Two strictly correlated electrons in a dot of 13 squares

In the continuous plane, the density ρ is constant on unit squares, listed with their lowest corners: A (1,0) 0.1, B (0,1) 0.1, C (1,1) 0.2, D (2,1) 0.1, E (3,1) 0.1, F (1,2) 0.7, G (2,2) 0.1, H (3,2) 0.1, J (4,2) 0.1, K (1,3) 0.1, L (2,3) 0.1, M (2,4) 0.1, P (3,4) 0.1. Pairs at distance d repel with w = 1/d. V is the least mean repulsion of any plan, a joint distribution of the 2 positions with density ρ.

Bounds on V are rounded outwards (lower ones down, upper ones up). Gaps come from the printed numbers.

With ∫rρ = (4.2, 4.9) and ∫r²ρ ≈ 24.933, the mean d² of a pair is at most about 2(24.933 − 41.65/2) = 8.216, which would need a fixed centre of mass. As w is falling and convex in d², V ≥ 0.348.

A plan on cell centres becomes a continuous one, with the same distances, when all particles slide together across their cells. This one gives V ≤ 0.469:
probability | cells | d² | repulsion, rounded
0.1 | AF | 4 | 0.500
0.1 | BG | 5 | 0.447
0.1 | CK | 4 | 0.500
0.1 | CL | 5 | 0.447
0.1 | DF | 2 | 0.707
0.1 | EF | 5 | 0.447
0.1 | FH | 4 | 0.500
0.1 | FJ | 9 | 0.333
0.1 | FM | 5 | 0.447
0.1 | FP | 8 | 0.354

For a lower bound, take any plan and round each coordinate up or down at random, independently and without bias, to a mesh of spacing h. That adds a variance of h²/6 on average, so if w″ ≤ κ the repulsion rises by at most κh²/6 for each pair and axis, or κh²/3 in all. Lowering 1/d to (3c² − d²)/(2c³) for d < c makes κ = 2/c³. Whatever the plan, each cell's weight goes equally to its corners, giving node occupations m. So for any potential u on the nodes, the rounded plan costs at least the mesh bound, Σmu + min(repulsion − Σu), minimized over all their configurations. For h = 1 and c = 2.4, with an optimal u rounded:
y = 0, x = 1, 2: m = 0.025, 0.025; u = 0.075, 0.092
y = 1, x = 0, 1, 2, 3, 4: m = 0.025, 0.1, 0.1, 0.05, 0.025; u = 0.112, 0.203, 0.22, 0.149, 0.072
y = 2, x = 0, 1, 2, 3, 4, 5: m = 0.025, 0.25, 0.275, 0.1, 0.075, 0.025; u = 0.164, 0.292, 0.348, 0.239, 0.111, 0.028
y = 3, x = 1, 2, 3, 4, 5: m = 0.2, 0.25, 0.075, 0.05, 0.025; u = 0.275, 0.311, 0.221, 0.094, 0.02
y = 4, x = 1, 2, 3, 4: m = 0.025, 0.075, 0.075, 0.025; u = 0.166, 0.184, 0.131, 0.055
y = 5, x = 2, 3, 4: m = 0.025, 0.05, 0.025; u = 0.056, 0.039, 0
Rounded down, Σmu is 0.4512 and the minimum is −0.071, with particles at (2, 2) and (2, 2).

Finer meshes, with upper bounds from sliding plans across cells of side h (the best of which stands for V in gap/V), give
h | nodes | c | mesh bound | κh²/3, rounded up | V ≥ | V ≤ | gap/V | time
1 | 25 | 2.4 | 0.380 | 0.049 | 0.331 | 0.469 | 33% | 0.01 s
1/2 | 75 | 2.2 | 0.402 | 0.016 | 0.386 | 0.430 | 11% | 0.02 s
1/3 | 151 | 2.1 | 0.4086 | 0.0080 | 0.4006 | 0.4221 | 5.2% | 0.04 s
1/4 | 253 | 2.1 | 0.4097 | 0.0045 | 0.4052 | 0.4191 | 3.3% | 0.1 s
1/6 | 535 | 2 | 0.4129 | 0.0024 | 0.4105 | 0.4173 | 1.6% | 0.5 s
1/8 | 921 | 2 | 0.4133 | 0.0014 | 0.4119 | 0.4166 | 1.1% | 1 s

Averages over the finest plan (uncertified):
one electron in | its partner's position | distance
A, around (1.5, 0.5) | (1.8, 2.8) | 2.3
B, around (0.5, 1.5) | (2.3, 2.6) | 2.2
C, around (1.5, 1.5) | (2.1, 3.6) | 2.3
D, around (2.5, 1.5) | (1.2, 3.1) | 2.1
E, around (3.5, 1.5) | (1.3, 2.7) | 2.5
F, around (1.5, 2.5) | (3.0, 2.4) | 2.5
G, around (2.5, 2.5) | (0.7, 2.0) | 2.1
H, around (3.5, 2.5) | (1.2, 2.3) | 2.4
J, around (4.5, 2.5) | (1.5, 2.4) | 3.0
K, around (1.5, 3.5) | (1.9, 1.5) | 2.2
L, around (2.5, 3.5) | (1.3, 1.6) | 2.3
M, around (2.5, 4.5) | (1.7, 2.0) | 2.6
P, around (3.5, 4.5) | (1.6, 2.2) | 3.0